Raising a lower bound with many small moment matrices: 8 electrons in 6 orbitals of propadienone with its C2–C3 bond stretched to 1.45 Å

Propadienone (C₃H₂O, SMILES C=C=C=O, with its heavy atoms numbered from the left), with its C2–C3 bond stretched from 1.27 to 1.45 Å. It lies in the xy plane. Bond lengths in Å: C3–O 1.17. We keep 8 electrons in 6 localized RHF/6-31G orbitals, and freeze the other 20. Filled in the mean field: 1 = sp(O), 2 = σ(C2–C3), 3 = πz(C3–O), 4 = π(C2–C3). Empty: 5 = πz*(C3–O), 6 = σ*(C2–C3).

Let a_p and b_p remove an up and a down electron from orbital p, and E_pq = a_p†a_q + b_p†b_q. Then H = Σ h_pq E_pq + ½ Σ (pq|rs) (E_pq E_rs − δ_qr E_ps) is defined by these rounded integrals, with h_pq = h_qp and (pq|rs) = (qp|rs) = (rs|pq). Any others are set to zero. That can drop small repulsion integrals, apart from their mean field, which we add to h. With that and the rounding, this H is only a model of the active space. Energies are in millihartree.
h11 = −3873, h22 = −3707, h33 = −3584, h44 = −2810, h55 = −3177, h66 = −2607, h12 = 28, h14 = −13, h16 = 46, h24 = 28, h26 = 159, h35 = 157, h46 = −140
(11|11) = 886, (11|22) = 251, (11|33) = 612, (11|44) = 228, (11|55) = 469, (11|66) = 245, (22|22) = 694, (22|33) = 337, (22|44) = 493, (22|55) = 462, (22|66) = 647, (33|33) = 604, (33|44) = 287, (33|55) = 516, (33|66) = 323, (44|44) = 460, (44|55) = 364, (44|66) = 497, (55|55) = 553, (55|66) = 442, (66|66) = 681
(13|13) = 74, (14|14) = 2, (15|15) = 46, (16|16) = 4, (23|23) = 12, (24|24) = 67, (25|25) = 39, (26|26) = 135, (34|34) = 4, (35|35) = 151, (36|36) = 8, (45|45) = 11, (46|46) = 44, (56|56) = 30
(11|12) = −3, (11|14) = 3, (11|16) = −40, (11|24) = −6, (11|26) = −37, (11|35) = −205, (11|46) = 23, (22|12) = 7, (22|14) = −2, (22|16) = 12, (22|24) = −6, (22|26) = −11, (22|35) = 103, (22|46) = 26, (33|12) = −7, (33|14) = 3, (33|16) = −21, (33|24) = −11, (33|26) = −60, (33|35) = −112, (33|46) = 32, (44|12) = 3, (44|16) = 10, (44|24) = 10, (44|26) = 16, (44|35) = 65, (44|46) = 6, (55|12) = −6, (55|14) = 2, (55|16) = −9, (55|24) = −19, (55|26) = −88, (55|35) = 12, (55|46) = 42, (66|12) = 8, (66|16) = 14, (66|24) = −29, (66|26) = 28, (66|35) = 94, (66|46) = 3
(12|26) = 7, (12|46) = −2, (13|15) = −56, (13|23) = −2, (13|25) = 3, (13|36) = −2, (13|56) = 3, (14|24) = −2, (14|26) = −2, (14|46) = 3, (15|23) = −3, (15|25) = −11, (15|36) = 5, (15|45) = 3, (15|56) = 5, (16|26) = 7, (16|35) = 15, (16|46) = −2, (23|25) = 21, (23|34) = −2, (23|36) = −8, (23|45) = −4, (23|56) = −18, (24|26) = 24, (24|35) = −7, (24|46) = −7, (25|34) = −4, (25|36) = −16, (25|45) = −8, (25|56) = −31, (26|35) = −28, (26|46) = −44, (34|36) = 2, (34|45) = 6, (34|56) = 4, (35|46) = 10, (36|45) = 4, (36|56) = 14, (45|56) = 9

E₀ is the lowest energy of this finite-basis H for 8 electrons with total spin 0. ⟨H⟩ is linear in the moments γ_pq = ⟨E_pq⟩ and Γ(pq|rs) = ⟨E_pq E_rs⟩ − δ_qr γ_ps, the spin-free one- and two-electron reduced density matrices (RDMs). As H is real, we can take the state to be real, with γ_pq = γ_qp and Γ(pq|rs) = Γ(rs|pq) = Γ(qp|sr). Minimizing ⟨H⟩ over all values of the moments that meet a chosen set of necessary conditions is a semidefinite program, and gives a lower bound (the variational 2-RDM method, or bootstrap).

Our operators are the excitations E_pq, the triplet excitations M_pq = √6 b_p†a_q, the singlet pairs S_pq = b_q a_p + b_p a_q, the triplet pairs T_pq = √6 a_q a_p, the hole pairs S† and T†, and c_p = √2 a_p and c†. The square roots only clear fractions. Averaging a state over all directions of its spin leaves γ and Γ unchanged, so we always do so, for trial states too. Then γ and Γ determine the averages of our operators' products. Normal ordering gives
⟨S_pq†S_rs⟩ = Γ(pr|qs) + Γ(ps|qr)
⟨T_pq†T_rs⟩ = Γ(pr|qs) − Γ(ps|qr)
For holes, add 2δ_pq w_rs + 2δ_rs w_pq − δ_ps w_rq − δ_rq w_ps to each Γ(pq|rs), where w = δ − γ.

The N-representability conditions that we impose are:
- Sum rules, two for the number of electrons and one for the total spin: Σ γ_pp = 8, Σ_r Γ(pq|rr) = 7γ_pq and Σ_r Γ(pr|rq) = −2γ_pq.
- Box bounds: 0 ≤ γ_pp ≤ 2, 0 ≤ Γ(pp|qq) ≤ 4, and any other γ is within ±1 and Γ within ±2.
- ⟨A†A⟩ ≥ 0 for each single operator A above.
- The square O†O has ⟨O†O⟩ ≥ 0 for every real combination O of the operators in a chosen basis, so that their moment matrix ⟨A†B⟩ is positive semidefinite. It has a block for each type of operator, and the constant 1 counts as type E. Complete blocks give the P (S, T), Q (S†, T†) and G (E, M) conditions.

This H is small enough to diagonalize, so we do that first. To make a trial state, we take the main kets of the exact lowest state, and optimize and round their amplitudes. This trial state, which we don't normalize, gives an upper bound. In its kets, pq creates the singlet pair a_p†b_q† + a_q†b_p†, and pp creates a_p†b_p†.
ψ = 500|11 22 33 44⟩ − 78|11 22 44 55⟩ − 31|11 33 44 66⟩ + 17|11 22 35 44⟩ − 15|11 22 33 66⟩ − 13|11 24 33 66⟩ − 10|11 33 44 55⟩ − 10|22 33 44 55⟩ − 9|11 23 44 56⟩ − 5|11 22 33 55⟩ + 5|11 44 55 66⟩ + 4|11 22 34 56⟩ − 4|12 33 44 55⟩ − 3|11 22 33 46⟩ − 3|11 24 33 55⟩ − 3|16 22 35 44⟩ + 2|11 22 55 66⟩ + 2|11 24 55 66⟩ + 2|12 33 44 66⟩ − |11 35 44 66⟩
Its energy is U ≈ −16829.475, and its correlation energy, counted from its first ket, is 39. The orbitals hold 2.00, 1.99, 1.95, 2.00, 0.05 and 0.01 electrons. By the gap we mean U minus the lower bound, and by a gain or loss a rise or fall of the lower bound. We also solve with complete blocks beforehand, and use that bound and E₀ to judge our progress and decide when to stop.

We start with these operators in the basis:
Complete blocks: E, M
The bound is then −16842.27.

Small matrices are cheaper than large ones, so instead of enlarging that basis we now choose small sets of operators of one type, and require each set's own moment matrix to be positive semidefinite. Sets may overlap. A step can start a new set, extend one, or merge two, and its cost is the number of new entries below the diagonal. At each step we look for moves that would rule out the current minimizer, and shortlist them by cheap estimates that use ψ. We try each candidate by solving again, and keep the one that gains most for its cost. Those that we show or work through are picked afterwards: the best of each sort of move, and a random sample of the others. Choices are made before rounding, and ties or very near ties are broken arbitrarily. Gains, losses and computed bounds follow from the rounded gaps, so a very small gain or loss shows as zero. Moments, matrix entries, weights and other diagnostics are each rounded from unrounded values, so they can disagree in the last digits, or show as zero when small. Numbers are computed in floating point unless they are called proved. Proved bounds are rounded outwards, and the windows between them come from the printed numbers, as do percentages. By the minimizer we mean the optimal moments, taken near their analytic centre if they aren't unique.

Steps 1 to 4, showing only what we keep:
step | gap | choice | cost | gain
1 | 12.79 | start {S33†, S55†} | 1 | 1.25
2 | 11.54 | add S11† to {S33†, S55†} | 2 | 2.26
3 | 9.28 | start {S22†, S44†, S66†} | 3 | 1.58
4 | 7.70 | add S55† to {S22†, S44†, S66†} | 3 | 2.50

Step 5. The gap is 5.20. We try 19 candidates, and show 9.
The off-diagonal moments that lower the minimizer's energy most, relative to ψ, are Γ(25|25) = −0.08 (−0.04 in ψ; coefficient 39 in ⟨H⟩, counting every term with this moment), Γ(26|26) = −0.136 (−0.123 in ψ; coefficient 135 in ⟨H⟩) and Γ(26|33) = 0.011 (0.001 in ψ; coefficient −120 in ⟨H⟩).
The minimizer has Γ(24|44) = 0.0020 (0.0040 in ψ; coefficient 20 in ⟨H⟩). For A = S24† and B = S44†,
⟨A†A⟩ = 2 − γ22 − γ44 + Γ(22|44) + Γ(24|42) = 0.0021
⟨A†B⟩ = −2γ24 + 2Γ(24|44) = −0.0082, ⟨B†B⟩ = 4 − 4γ44 + 2Γ(44|44) = 0.007
So O = A + 0.7B has ⟨O†O⟩ = −0.0060, against 0.00011 in ψ.
candidate | a violated O | ⟨O†O⟩ | in ψ | cost | gain
merge {S11†, S33†, S55†} and {S22†, S44†, S55†, S66†} | S33† + 0.9 S44† + 0.4 S22† + 0.2 S55† + 0.1 S66† | −0.078 | 0.012 | 6 | 0.31
add S66† to {S11†, S33†, S55†} | S33† + 0.16 S55† + 0.03 S66† | −0.0038 | 0.0036 | 3 | 0.14
add S24† to {S22†, S44†, S55†, S66†} | S24† − 0.04 S55† − 0.03 S66† | −0.0089 | 0.0046 | 4 | 0.81
add S33† to {S22†, S44†, S55†, S66†} | S33† + 0.9 S44† + 0.2 S55† | −0.044 | 0.0077 | 4 | 0.24
start {S11†, S35†} | S11† − 0.9 S35† | −0.022 | 0.0013 | 1 | 0.24
start {S24†, S44†} | S24† + 0.7 S44† | −0.0060 | 0.00011 | 1 | 0.11
start {S33†, S35†} | S35† − 0.2 S33† | −0.0013 | 0.0011 | 1 | 0.03
start {S33†, S44†, S55†} | S33† + 0.9 S44† + 0.2 S55† | −0.044 | 0.0077 | 3 | 0.06
start {T26†, T35†, T46†} | T35† − 0.7 T26† + 0.4 T46† | −0.010 | 0.0016 | 3 | 0.09
We start {S11†, S35†}.

The dual solution is a certificate: it writes ⟨H⟩ as the bound plus nonnegative terms, such as weighted squares. A term's slack is its value in ψ, so the slacks add up to the gap and show where the bound, or ψ, falls short. In a tight certificate, an operator's square can therefore have a large weight only if the operator nearly annihilates ψ. A certificate's split into squares isn't unique, so squares that we quote in different places can come from different splits.

Step 6. The gap is 4.96. We try 20 candidates, and show 7.
Terms with most slack, taking at most one from each block: the square of E56 + 0.78 E13 − 0.52 E23 − 0.49 E25 + … with weight 80 has 1.2; the square of M22 − 0.32 M24 − 0.31 M35 + 0.2 M12 + … with weight 94 has 0.5; the square of S22† + 0.29 S44† + 0.08 S66† + 0.05 S55† with weight 145 has 0.39.
The minimizer has Γ(24|44) = 0.0023 (0.0040 in ψ; coefficient 20 in ⟨H⟩). For A = S24† and B = S44†,
⟨A†A⟩ = 2 − γ22 − γ44 + Γ(22|44) + Γ(24|42) = 0.0024
⟨A†B⟩ = −2γ24 + 2Γ(24|44) = −0.0076, ⟨B†B⟩ = 4 − 4γ44 + 2Γ(44|44) = 0.007
So O = A + 0.7B has ⟨O†O⟩ = −0.0048, against 0.00011 in ψ.
candidate | a violated O | ⟨O†O⟩ | in ψ | cost | gain
merge {S11†, S33†, S55†} and {S11†, S35†} | S33† − 0.9 S35† + 0.13 S55† | −0.0050 | 0.0010 | 2 | 0.13
add S24† to {S22†, S44†, S55†, S66†} | S24† − 0.04 S55† − 0.03 S66† | −0.0082 | 0.0046 | 4 | 0.76
start {S13†, S15†} | S13† − S15† | −0.0025 | 0.00017 | 1 | 0.05
start {S24†, S44†} | S24† + 0.7 S44† | −0.0048 | 0.00011 | 1 | 0.08
start {S24†, S55†} | S24† − 0.04 S55† | −0.0043 | 0.0072 | 1 | 0.12
start {S33†, S44†, S55†} | S33† + 0.9 S44† + 0.2 S55† | −0.044 | 0.0077 | 3 | 0.08
start {T26†, T35†} | T35† − 0.7 T26† | −0.0068 | 0.0013 | 1 | 0.08
We add S24† to {S22†, S44†, S55†, S66†}.

Step 7. The gap is 4.20. We try 18 candidates, and show 8.
The minimizer has Γ(34|54) = −0.009 (0.001 in ψ; coefficient 12 in ⟨H⟩). For A = S35†, B = S44† and C = S55†,
⟨A†A⟩ = 2 − γ33 − γ55 + Γ(33|55) + Γ(35|53) = 0.006
⟨A†B⟩ = 2Γ(34|54) = −0.017, ⟨B†B⟩ = 4 − 4γ44 + 2Γ(44|44) = 0.008
⟨A†C⟩ = −2γ35 + 2Γ(35|55) = −0.14, ⟨B†C⟩ = 2Γ(45|45) = −0.05, ⟨C†C⟩ = 4 − 4γ55 + 2Γ(55|55) = 3.87
So O = A + 0.8B + 0.05C has ⟨O†O⟩ = −0.024, against 0.0035 in ψ.
candidate | a violated O | ⟨O†O⟩ | in ψ | cost | gain
merge {S11†, S33†, S55†} and {S11†, S35†} | S33† − 0.9 S35† + 0.13 S55† | −0.0037 | 0.0010 | 2 | 0.07
add S66† to {S11†, S33†, S55†} | S33† + 0.16 S55† + 0.03 S66† | −0.0035 | 0.0036 | 3 | 0.12
add S35† to {S22†, S24†, S44†, S55†, S66†} | S35† + 0.8 S44† + 0.05 S55† | −0.024 | 0.0035 | 5 | 0.11
start {S15†, S36†} | S15† − 0.1 S36† | −0.00044 | 0.00021 | 1 | 0.03
start {S35†, S44†} | S35† + 0.9 S44† | −0.019 | 0.011 | 1 | 0.02
start {T13†, T56†} | T13† − 0.01 T56† | −0.00076 | 0.000093 | 1 | 0.10
start {T15†, T36†} | T15† + 0.1 T36† | −0.0011 | 0.00080 | 1 | 0.10
start {T23†, T34†} | T34† − 0.5 T23† | −0.0046 | 0.00003 | 1 | 0.03
We start {T15†, T36†}.

Step 8. The gap is 4.10. We try 18 candidates, and show 8.
candidate | a violated O | ⟨O†O⟩ | in ψ | cost | gain
merge {S11†, S33†, S55†} and {S11†, S35†} | S33† − 0.9 S35† + 0.12 S55† | −0.0041 | 0.0010 | 2 | 0.08
add S35† to {S11†, S33†, S55†} | S33† − 0.9 S35† + 0.12 S55† | −0.0041 | 0.0010 | 3 | 0.08
add S66† to {S11†, S33†, S55†} | S33† + 0.16 S55† + 0.03 S66† | −0.0038 | 0.0036 | 3 | 0.13
add S33† to {S22†, S24†, S44†, S55†, S66†} | S33† + 0.9 S44† + 0.2 S55† + 0.07 S66† | −0.033 | 0.012 | 5 | 0.21
add S35† to {S22†, S24†, S44†, S55†, S66†} | S35† + 0.8 S44† + 0.05 S55† | −0.024 | 0.0035 | 5 | 0.10
start {S15†, S36†} | S15† − 0.1 S36† | −0.00036 | 0.00021 | 1 | 0.03
start {S35†, S44†, S55†} | S35† + 0.8 S44† + 0.05 S55† | −0.024 | 0.0035 | 3 | 0.06
start {T26†, T35†} | T35† − 0.7 T26† | −0.0089 | 0.0013 | 1 | 0.09
We start {T26†, T35†}.

Step 9. The gap is 4.01. We try 20 candidates, and show 6.
The minimizer has Γ(33|35) = 0.070 (0.066 in ψ; coefficient −224 in ⟨H⟩) and γ55 = 0.061 (0.053 in ψ). For A = S33†, B = S35† and C = S55†,
⟨A†A⟩ = 4 − 4γ33 + 2Γ(33|33) = 0.0985
⟨A†B⟩ = −2γ35 + 2Γ(33|35) = 0.0250, ⟨B†B⟩ = 2 − γ33 − γ55 + Γ(33|55) + Γ(35|53) = 0.0054
⟨A†C⟩ = 2Γ(35|35) = −0.617, ⟨B†C⟩ = −2γ35 + 2Γ(35|55) = −0.140, ⟨C†C⟩ = 4 − 4γ55 + 2Γ(55|55) = 3.87
So O = A − B + 0.12C has ⟨O†O⟩ = −0.0049, against 0.0011 in ψ.
candidate | a violated O | ⟨O†O⟩ | in ψ | cost | gain
merge {S11†, S33†, S55†} and {S11†, S35†} | S33† − S35† + 0.12 S55† | −0.0049 | 0.0011 | 2 | 0.09
add S44† to {S11†, S33†, S55†} | S33† + 0.9 S44† + 0.2 S55† | −0.028 | 0.0077 | 3 | 0.02
add S33† to {S22†, S24†, S44†, S55†, S66†} | S33† + 0.9 S22† + 0.2 S55† + 0.1 S66† | −0.053 | 0.011 | 5 | 0.33
add T25† to {T15†, T36†} | T15† − 0.6 T25† + 0.2 T36† | −0.0032 | 0.0078 | 2 | 0.08
start {T13†, T15†} | T13† − 0.8 T15† | −0.0012 | 0.00040 | 1 | 0.05
start {T13†, T56†} | T13† − 0.01 T56† | −0.00046 | 0.000093 | 1 | 0.07
We start {T13†, T56†}.

Step 10. The gap is 3.94. We try 18 candidates, and show 9.
The minimizer has γ55 = 0.061 (0.053 in ψ). For A = T35† and B = T16†,
⟨A†A⟩ = 6 − 3γ33 − 3γ55 + Γ(33|55) − Γ(35|53) = 0
⟨A†B⟩ = Γ(13|65) − Γ(15|63) = −0.0024, ⟨B†B⟩ = 6 − 3γ11 − 3γ66 + Γ(11|66) − Γ(16|61) = 0.0027
So O = A + 0.6B has ⟨O†O⟩ = −0.0019, against 0.0022 in ψ.
candidate | a violated O | ⟨O†O⟩ | in ψ | cost | gain
merge {S11†, S33†, S55†} and {S22†, S24†, S44†, S55†, S66†} | S33† + 0.7 S22† + 0.6 S44† − 0.2 S24† + 0.2 S55† + 0.1 S66† | −0.077 | 0.0066 | 8 | 0.40
add S22† to {S11†, S33†, S55†} | S33† + 0.6 S22† + 0.2 S55† | −0.016 | 0.010 | 3 | 0.15
add S35† to {S11†, S33†, S55†} | S33† − S35† + 0.12 S55† | −0.0053 | 0.0011 | 3 | 0.10
add S44† to {S11†, S35†} | S35† + 0.9 S44† | −0.011 | 0.011 | 2 | 0.02
add S33† to {S22†, S24†, S44†, S55†, S66†} | S33† + 0.9 S22† + 0.2 S55† + 0.1 S66† | −0.054 | 0.011 | 5 | 0.35
start {S13†, S15†} | S13† − S15† | −0.0013 | 0.00017 | 1 | 0.07
start {S33†, S35†} | S35† − 0.3 S33† | −0.0010 | 0.0017 | 1 | 0.02
start {S35†, S44†} | S35† + 0.9 S44† | −0.011 | 0.011 | 1 | 0.01
start {T16†, T35†} | T35† + 0.6 T16† | −0.0019 | 0.0022 | 1 | 0.04
We add S33† to {S22†, S24†, S44†, S55†, S66†}.

Step 11. The gap is 3.59. We try 19 candidates, and show 8.
Slack in each block or other part of the certificate, leaving out any that rounds to zero: single operators 0.02, E 2.16, M 0.85, S† 0.27, T† 0.29.
Off the diagonal, the energy is lowered most by Γ(11|35) = 0.115 (0.111 in ψ; coefficient −410 in ⟨H⟩), Γ(26|33) = 0.012 (0.001 in ψ; coefficient −120 in ⟨H⟩) and Γ(26|26) = −0.132 (−0.123 in ψ; coefficient 135 in ⟨H⟩).
candidate | a violated O | ⟨O†O⟩ | in ψ | cost | gain
merge {S11†, S33†, S55†} and {S11†, S35†} | S33† − S35† + 0.12 S55† | −0.0058 | 0.0011 | 2 | 0.12
add S12† to {S11†, S33†, S55†} | S33† − 0.9 S12† + 0.17 S55† | −0.0087 | 0.00025 | 3 | 0.04
add S35† to {S11†, S33†, S55†} | S33† − S35† + 0.12 S55† | −0.0058 | 0.0011 | 3 | 0.12
start {S13†, S15†} | S13† − S15† | −0.0013 | 0.00017 | 1 | 0.06
start {S35†, S44†, S55†} | S35† + 0.8 S44† + 0.04 S55† | −0.025 | 0.0033 | 3 | 0.07
start {T13†, T15†} | T13† − T15† | −0.0015 | 0.00051 | 1 | 0.03
start {T14†, T35†} | T14† + T35† | −0.0083 | 0.0022 | 1 | 0.01
start {T23†, T34†} | T34† − 0.4 T23† | −0.0033 | 0.00004 | 1 | 0.03
We merge {S11†, S33†, S55†} and {S11†, S35†}.

Step 12. The gap is 3.47. We try 19 candidates, and show 5.
candidate | a violated O | ⟨O†O⟩ | in ψ | cost | gain
merge {S22†, S24†, S33†, S44†, S55†, S66†} and {S11†, S33†, S35†, S55†} | S35† + 0.9 S44† − 0.4 S11† | −0.020 | 0.0086 | 8 | 0.18
add T13† to {T15†, T36†} | T13† − T15† | −0.0018 | 0.00051 | 2 | 0.04
add T25† to {T15†, T36†} | T15† − 0.3 T25† + 0.1 T36† | −0.0017 | 0.0014 | 2 | 0.08
start {S13†, S15†} | S13† − S15† | −0.0020 | 0.00017 | 1 | 0.10
start {S35†, S44†} | S35† + 0.9 S44† | −0.017 | 0.011 | 1 | 0.03
We start {S13†, S15†}.

Step 13. The gap is 3.37. We try 18 candidates, and show 7.
Terms with most slack: the square of E13 + 0.63 E56 − 0.47 E23 − 0.46 E25 + … with weight 91 has 0.8; the square of M22 − 0.47 M24 + 0.32 M12 − 0.3 M35 + … with weight 66 has 0.36; the square of T35† − 0.13 T26† with weight 172 has 0.29.
The minimizer has Γ(34|54) = −0.007 (0.001 in ψ; coefficient 12 in ⟨H⟩). For A = S35†, B = S44† and C = S33†,
⟨A†A⟩ = 2 − γ33 − γ55 + Γ(33|55) + Γ(35|53) = 0.005
⟨A†B⟩ = 2Γ(34|54) = −0.013, ⟨B†B⟩ = 4 − 4γ44 + 2Γ(44|44) = 0.007
⟨A†C⟩ = −2γ35 + 2Γ(33|35) = 0.023, ⟨B†C⟩ = 2Γ(34|34) = 0.008, ⟨C†C⟩ = 4 − 4γ33 + 2Γ(33|33) = 0.10
So O = A + 0.8B − 0.3C has ⟨O†O⟩ = −0.020, against 0.0034 in ψ.
candidate | a violated O | ⟨O†O⟩ | in ψ | cost | gain
merge {S22†, S24†, S33†, S44†, S55†, S66†} and {S11†, S33†, S35†, S55†} | S35† + 0.8 S44† − 0.3 S33† − 0.01 S11† | −0.020 | 0.0034 | 8 | 0.16
add S12† to {S22†, S24†, S33†, S44†, S55†, S66†} | S12† − S33† − 0.2 S55† | −0.012 | 0.0051 | 6 | 0.07
add S12† to {S11†, S33†, S35†, S55†} | S12† − S33† − 0.2 S55† | −0.012 | 0.0051 | 4 | 0.07
add T25† to {T15†, T36†} | T15† − 0.3 T25† + 0.1 T36† | −0.0018 | 0.0014 | 2 | 0.10
start {S33†, S35†, S44†} | S35† + 0.8 S44† − 0.3 S33† | −0.020 | 0.0034 | 3 | 0.05
start {T13†, T15†} | T13† − T15† | −0.0018 | 0.00051 | 1 | 0.05
start {T23†, T34†} | T34† − 0.4 T23† | −0.0024 | 0.00004 | 1 | 0.02
We start {T13†, T15†}.

Steps 14 to 21, showing only what we keep:
step | gap | choice | cost | gain
14 | 3.32 | add T25† to {T15†, T36†} | 2 | 0.08
15 | 3.24 | merge {T13†, T56†} and {T13†, T15†} | 1 | 0.03
16 | 3.21 | start {T16†, T35†} | 1 | 0.03
17 | 3.18 | add S22† to {S11†, S33†, S35†, S55†} | 4 | 0.08
18 | 3.10 | merge {S22†, S24†, S33†, S44†, S55†, S66†} and {S11†, S22†, S33†, S35†, S55†} | 6 | 0.08
19 | 3.02 | start {T23†, T34†} | 1 | 0.03
20 | 2.987 | start {T12†, T14†} | 1 | 0.016
21 | 2.971 | start {S13†, S23†} | 1 | 0.018

We stop here, because our limited search finds no candidate that gains much for its cost, though a wider one might. We end with 9 sets and 40 entries, for which the bound is −16832.428 and the gap is 2.953:
set | loss if removed
S13†, S15† | 0.08
S11†, S22†, S24†, S33†, S35†, S44†, S55†, S66† | 8.95
S13†, S23† | 0.018
T26†, T35† | 0.29
T15†, T25†, T36† | 0.11
T13†, T15†, T56† | 0.17
T16†, T35† | 0.020
T23†, T34† | 0.05
T12†, T14† | 0.026
Merging all the sets of each type would take 121 entries and leave a gap of 2.921.

Completing every block, which gives all of P, Q and G, would leave a gap of 1.904. Adding the T1 and T2 conditions as well, ⟨O†O + OO†⟩ ≥ 0 for every cubic O, would leave 0.258.

The sum-of-squares certificate for the conditions that we chose, rounded to rational numbers and verified in exact arithmetic, proves E₀ ≥ −16832.428. These are some of its main squares:
weight | operator | slack
343 | E26 + 0.22 E66 + 0.18 E44 − 0.41 + … | 0.17
210 | E35 + 0.41 E66 + 0.36 E22 − 1.28 + … | 0.11
127 | S22† + 0.47 S44† − 0.38 S24† + 0.1 S66† + … | 0.19
76 | M26 + 0.28 M16 − 0.28 M42 − 0.22 M46 + … | 0.07
65 | S33† − 0.82 S35† + 0.13 S55† − 0.08 S44† + … | 0.05
28 | M35 − 0.53 M44 + 0.49 M16 − 0.41 M55 + … | 0.03
Since E26 puts an electron into the nearly full σ(C2–C3), it nearly annihilates ψ, and its square averages to only 0.010 there.
Since E35 puts an electron into the nearly full πz(C3–O), it nearly annihilates ψ, and its square averages to only 0.053 there.
To see why S22† and S66† go together, note that S22†|11 33 44 66⟩ = S66†|11 22 33 44⟩. These kets have amplitudes −31 and 500 in ψ, so they cancel in S22† + 0.062 S66†. Its square averages to 0.0016 in ψ, against 0.017 for S22† alone.

With the trial state, we have proved −16832.428 ≤ E₀ ≤ −16829.474, a window of 2.954, or 7.6% of ψ's correlation energy. Our earlier diagonalization gave E₀ ≈ −16829.729, so the lower bound is off by 2.699 and the upper by 0.255.